Proving the ground-state spin of a square-planar d⁶ complex as the hopping varies

The cluster has seven orbitals and 10 electrons, with model parameters in eV:
- ion A: orbitals xz, yz, xy, z² and x²−y² at ε = −26.2, with x²−y² raised by 0.5; U = 6, J = 0.8
- ligand L: orbitals z² and x²−y² at ε = 0; no interaction
Each atom has Σ εᵢnᵢ + U Σ nᵢ↑nᵢ↓, plus Kanamori's (U − 5J/2)nᵢnⱼ − 2J Sᵢ·Sⱼ + J(c†ᵢ↑c†ᵢ↓cⱼ↓cⱼ↑ + h.c.) for each pair of its orbitals. The hopping −t Σσ (c†ᵢσ cⱼσ + h.c.) has t = 1.5 for A(z²)–L(z²); t = 2.55 for A(x²−y²)–L(x²−y²). Ligand orbitals are named after the d orbitals whose symmetry they share.

Let H(λ) be this Hamiltonian with every hopping multiplied by λ. E(S) is the finite model's lowest energy with 10 electrons and total spin S. Which spin is lowest at each point of 0.6 ≤ λ ≤ 2.4?

Lower bounds are rounded down, intervals where the spin is proved are rounded inwards, and those that contain a crossing outwards. Percentages come from the printed intervals.

Values on a grid prove nothing in between, but each E is a minimum of functions linear in λ, and so is concave. It therefore lies above the chord through any two lower bounds, between their points, and below the straight line ⟨H(λ)⟩ of any one trial state, whose slope is that state's hopping energy per unit λ. The lower bounds below come from verified Cholesky factorizations (the numbers of multiplets are 196 for S = 0, 210 for S = 1 and 35 for S = 2; 0.2 s in all), and the lines from the lowest state at each point, rounded upwards.

λ | E(0) ≥ | line above E(0) | E(1) ≥ | line above E(1) | E(2) ≥ | line above E(2)
0.6 | −96.6384 | −92.8661 − 6.287λ | −97.8804 | −94.9545 − 4.8764λ | −98.4509 | −96.5135 − 3.2287λ
0.9 | −98.6027 | −92.5154 − 6.7635λ | −99.4532 | −94.4825 − 5.5228λ | −99.4655 | −96.311 − 3.5048λ
1.5 | −102.8280 | −91.9392 − 7.2591λ | −102.9460 | −93.8998 − 6.0307λ | −101.6554 | −96.0205 − 3.7565λ
1.6 | −103.5567 | −91.8558 − 7.3129λ | −103.5515 | −93.8279 − 6.0771λ | −102.0323 | −95.9824 − 3.7811λ
2.4 | −109.5360 | −91.2926 − 7.6013λ | −108.5164 | −93.39 − 6.3026λ | −105.1126 | −95.7476 − 3.902λ

The lines above E(0) from λ = 1.6 and 2.4 meet at λ ≈ 1.95284, at a height of −106.1367. The nearest rival chord, under E(1), is at −105.7413 there and clears both ends too, so S = 0 on that whole interval. Between λ = 0.9 and 1.5, the chord under E(1) minus the line −96.311 − 3.5048λ above E(2) goes from 0.01212 to −1.3778, which gives S = 2 from 0.9 up to 0.9052. Between λ = 1.5 and 0.9, the chord under E(2) minus the line −93.8998 − 6.0307λ above E(1) goes from 1.29045 to −0.13807, which gives S = 1 from 1.5 down to 0.958. Between λ = 1.6 and 1.5, the chord under E(1) minus the line −91.8558 − 7.3129λ above E(0) goes from 0.00494 to −0.12085, which gives S = 0 from 1.6 down to 1.5961. The points were chosen one at a time, each near the middle of a long stretch that was still open. Using every interval's chords and the lines from its two ends, they decide this much:

point added | proved | share of the range left open
0.6 and 2.4 | S = 2 on (0.6, 0.81); S = 1 on (1.09, 1.21); S = 0 on (1.8, 2.4) | 48%
1.5 | S = 2 on (0.6, 0.83); S = 1 on (0.98, 1.58); S = 0 on (1.62, 2.4) | 11%
0.9 | S = 2 on (0.6, 0.905); S = 1 on (0.907, 1.582); S = 0 on (1.611, 2.4) | 1.7%
1.6 | S = 2 on (0.6, 0.9052); S = 1 on (0.9067, 1.5955); S = 0 on (1.5961, 2.4) | 0.12%

The quintet and the triplet cross somewhere in 0.9052 ≤ λ ≤ 0.9067. At λ = 0.9 their lines' slopes are −3.5048 and −5.5228, so raising λ favours the triplet. The triplet and the singlet cross somewhere in 1.5955 ≤ λ ≤ 1.5961. At λ = 1.6 their lines' slopes are −6.0771 and −7.3129, so raising λ favours the singlet.